The fourth electron miniband of a CdTe/CdMgTe superlattice with eight layers in 20.7 nm

At zero in-plane momentum, an electron's envelope u(z) has H = −(d/dz) p (d/dz) + V, with p = (38.1/m) meV nm² for a relative mass m. These model layers repeat without end:

layer | material | d (nm) | V (meV) | m
1 | Cd0.7Mg0.3Te | 0.5 | 360 | 0.12
2 | CdTe | 4 | 0 | 0.1
3 | Cd0.7Mg0.3Te | 1.2 | 360 | 0.12
4 | CdTe | 4 | 0 | 0.1
5 | Cd0.7Mg0.3Te | 1 | 360 | 0.12
6 | CdTe | 3.5 | 0 | 0.1
7 | Cd0.7Mg0.3Te | 1.5 | 360 | 0.12
8 | CdTe | 5 | 0 | 0.1

Enclose miniband 4 for all Bloch vectors, in meV.

All bounds are rounded outwards (lower ones down, upper ones up). Widths, gaps and percentages come from the printed bounds.

A free (Neumann) cut lets u jump, so it can only lower the levels. A hard (Dirichlet) one forces u = 0, and can only raise them. Neither leaves any dependence on the Bloch vector. Cutting all eight interfaces leaves boxes with levels V + p(jπ/d)², from j = 0 if free and j = 1 if hard. Here p ≈ 317.50, 381.00, 317.50, 381.00, 317.50, 381.00, 317.50, 381.00 and pπ²/d² ≈ 12534, 235.02, 2176.1, 235.02, 3133.6, 306.96, 1392.7, 150.41. Rounded outwards, the free levels start 0, 0, 0, 0, 150 and the hard ones 151, 236, 236, 307, 602.

Cutting through the middles of layers 1, 3, 5 and 7 leaves four wells.

between layers | lowest free levels ≥ | lowest hard levels ≤
1 and 3 | 47.5, 270.5 | 155.1, 622.7
3 and 5 | 59.0, 277.2 | 140.2, 563.9
5 and 7 | 72.0, 328.6 | 164.0, 660.0
7 and 1 | 39.1, 203.0 | 103.2, 413.7

Sorted, these put miniband 4 in [72.0, 164.0] and miniband 5 above 203.0, which proves a gap between them.

Each level is certified by a count. A layer's solution with end values u and w gives ⟨H − E⟩ = a(u² + w²) − 2buw, where q = √(|E − V|/p), a = pq cot qd and b = pq/sin qd (hyperbolic if E < V). Adding these forms gives an exact Schur complement, a cyclic matrix in which neighbouring interfaces couple by −b (the last by +b if u is antiperiodic). So the levels below E number Σ ⌊qd/π⌋, over layers with E > V, plus that matrix's negative pivots (Wittrick–Williams).

By Floquet theory the bottom of miniband 4 is the fourth antiperiodic level. At E = 126.5, with p and q unrounded in the later columns:

layer | E − V | q | qd | a | b
1 | −233.5 | 0.8576 | 0.429 | 673.45 | 615.95
2 | 126.5 | 0.5762 | 2.305 | −198.08 | 295.69
3 | −233.5 | 0.8576 | 1.029 | 351.99 | 223.07
4 | 126.5 | 0.5762 | 2.305 | −198.08 | 295.69
5 | −233.5 | 0.8576 | 0.858 | 391.77 | 281.68
6 | 126.5 | 0.5762 | 2.017 | −104.95 | 243.33
7 | −233.5 | 0.8576 | 1.286 | 317.28 | 162.88
8 | 126.5 | 0.5762 | 2.881 | −823.50 | 852.27

From the interface before layer 1, the diagonal is −150.05, 475.37, 153.91, 153.91, 193.69, 286.82, 212.33, −506.22 and the corner entry 852.27. These rounded entries have pivots −150, 3004, 125, −245, 551, 143, −202, 4.1, of the same signs as the exact ones, so the count is 0 + 3 = 3 and the bottom is above 126.5.

The top of miniband 4 is the fourth periodic level. At E = 141.8:

layer | E − V | q | qd | a | b
1 | −218.2 | 0.8290 | 0.415 | 670.96 | 617.17
2 | 141.8 | 0.6101 | 2.440 | −275.21 | 360.23
3 | −218.2 | 0.8290 | 0.995 | 346.60 | 225.50
4 | 141.8 | 0.6101 | 2.440 | −275.21 | 360.23
5 | −218.2 | 0.8290 | 0.829 | 387.11 | 283.85
6 | 141.8 | 0.6101 | 2.135 | −147.16 | 275.10
7 | −218.2 | 0.8290 | 1.244 | 310.95 | 165.57
8 | 141.8 | 0.6101 | 3.050 | −2539.56 | 2550.18

From the interface before layer 1, the diagonal is −1868.60, 395.75, 71.39, 71.39, 111.90, 239.95, 163.79, −2228.61 and the corner entry −2550.18. These rounded entries have pivots −1869, 600, −145, 422, −196, 652, 47.7, −50.2, of the same signs as the exact ones, so the count is 0 + 4 = 4 and the top is below 141.8.

Bisecting on the same count gives the levels for each choice of cut:

cut at | bottom ≥ | top ≤ | excess over the last row's width | time
every interface | 0 | 307 | 1925% | –
every barrier | 72.0 | 164.0 | 507% | 0.7 s
middle of layer 1 only | 126.4 | 146.6 | 33% | 0.1 s on average
middle of layer 2 only | 115 | 238 | 711% | –
middle of layer 3 only | 122.0 | 142.9 | 38% | –
middle of layer 4 only | 122 | 250 | 744% | –
middle of layer 5 only | 114.2 | 144.1 | 97% | –
middle of layer 6 only | 120 | 250 | 758% | –
middle of layer 7 only | 123.1 | 146.3 | 53% | –
middle of layer 8 only | 117 | 250 | 777% | –
no cut | 126.55 | 141.71 | – | 0.1 s

The free cut in layer 5 loses about 12 at the bottom. Adding γu² just after it and subtracting γu² just before it changes nothing in the uncut crystal, but makes the bound 125.33 at γ = 870, 126.55 at γ = 1700 and 126.21 at γ = 3500 meV nm. These γ are chosen from the uncut crystal's edge state, as about half, once and twice its p(du/dz)/u ≈ 1748 there.

With no cut, the bottom is also at most 126.56 and the top at least 141.70, so the width lies in [15.14, 15.16]. Miniband 3 ends in [114.14, 114.15], so the gap below lies in [12.40, 12.42]. Miniband 5 starts in [251.02, 251.03], so the gap above lies in [109.31, 109.33].